A particle in a convex hexagon

The vertices are A(0, 0), B(9, 0), C(9, 2), D(4, 3), E(1, 3) and F(0, 2). Bound the lowest eigenvalue λ of the continuum −∇² with hard walls.

Bounds are rounded outwards (lower ones down, upper ones up), and mean energies are rounded up. Gaps and errors come from the printed bounds.

Each side has a linear function d that vanishes on it, and a point's distance from it is d/|∇d|.

side | function | length | value at (3, 3/2) | length/distance
AB | d₁ = y | 9 | 3/2 | 6
BC | d₂ = 9 − x | 2 | 6 | 1/3
CD | d₃ = 19 − x − 5y | √26 | 17/2 | 52/17
DE | d₄ = 3 − y | 3 | 3/2 | 2
EF | d₅ = x + 2 − y | √2 | 7/2 | 4/7
FA | d₆ = x | 2 | 3 | 2/3

The area is S = 24, the perimeter P = 22.513, and the last column adds up to Q = 12.630. As d₁ + d₄ = 3, the inradius is R ≤ 3/(1 + 1) ≤ 1.500. With j = 2.4048255… the first zero of J₀, the classical inequalities for convex regions give:

name | inequality | bound
Hersch | λ ≥ (π/2R)² | 1.096
Makai | λ ≥ (πP/4S)² | 0.5427
Faber–Krahn | λ ≥ πj²/S | 0.7570
Pólya–Szegő | λ ≤ j²Q/2S | 1.522
Pólya | λ ≤ (πP/2S)² | 2.172

Next, |∇ψ|² = (∂yψ)² + (∂xψ)². The longest chords in these directions are 3×(0, 1) (between E and (1, 0)) and 9×(1, 0) (between F and C). On a chord t×v, the squared derivative along v costs at least π²/t², so λ ≥ π²(1/9 + 1/81) ≥ 1.218.

Barta's bound is the infimum of −∇²φ/φ for a positive φ. With φ = d₁ d₂^0.9 d₃^0.1 d₄^0.9 d₅^0.1 d₆^0.9 that ratio is

0.09/d₂² + 2.34/d₃² + 0.09/d₄² + 0.18/d₅² + 0.09/d₆² + 1/(d₁d₃) + 1.8/(d₁d₄) + 0.2/(d₁d₅) − 0.18/(d₂d₃) + 0.18/(d₂d₅) + 1.62/(d₂d₆) − 0.9/(d₃d₄) − 0.08/(d₃d₅) + 0.18/(d₃d₆) − 0.18/(d₄d₅) − 0.18/(d₅d₆).

Exact Bernstein coefficients on 22 triangles show it to be at least 0.985. At (3.7, 1.6), where d = (1.6, 5.3, 7.3, 1.4, 4.1, 3.7), it is 0.9889. This bound is below Hersch's.

Crouzeix–Raviart elements prove λ₂ ≥ 1.86, so Temple's bound is mean − variance/(1.86 − mean). The trial states are d₁d₂d₃d₄d₅d₆ times a polynomial. The mean energy and variance below belong to the polynomial that is best for Temple, and Rayleigh's upper bound has its own.

degree | terms | mean | variance | Temple | Rayleigh | gap/Rayleigh | time
0 | 1 | 2.101 | 5.12 | no bound | 2.101 | – | 8 ms
1 | 3 | 1.582 | 1.05 | no bound | 1.546 | – | 10 ms
2 | 6 | 1.471 | 0.999 | no bound | 1.429 | – | 10 ms
4 | 15 | 1.439 | 0.877 | no bound | 1.362 | – | 20 ms
6 | 28 | 1.444 | 0.686 | no bound | 1.345 | – | 30 ms
8 | 45 | 1.4318 | 0.544 | 0.161 | 1.3393 | 88% | 50 ms

Lehmann–Goerisch with 736 quintic finite-element functions gives 1.335148 ≤ λ ≤ 1.335151. Measured from the latter, Temple's error at degree 8 is about 280 times Rayleigh's. At D, with 168.7°, ψ grows as r^1.07, but these polynomials as r².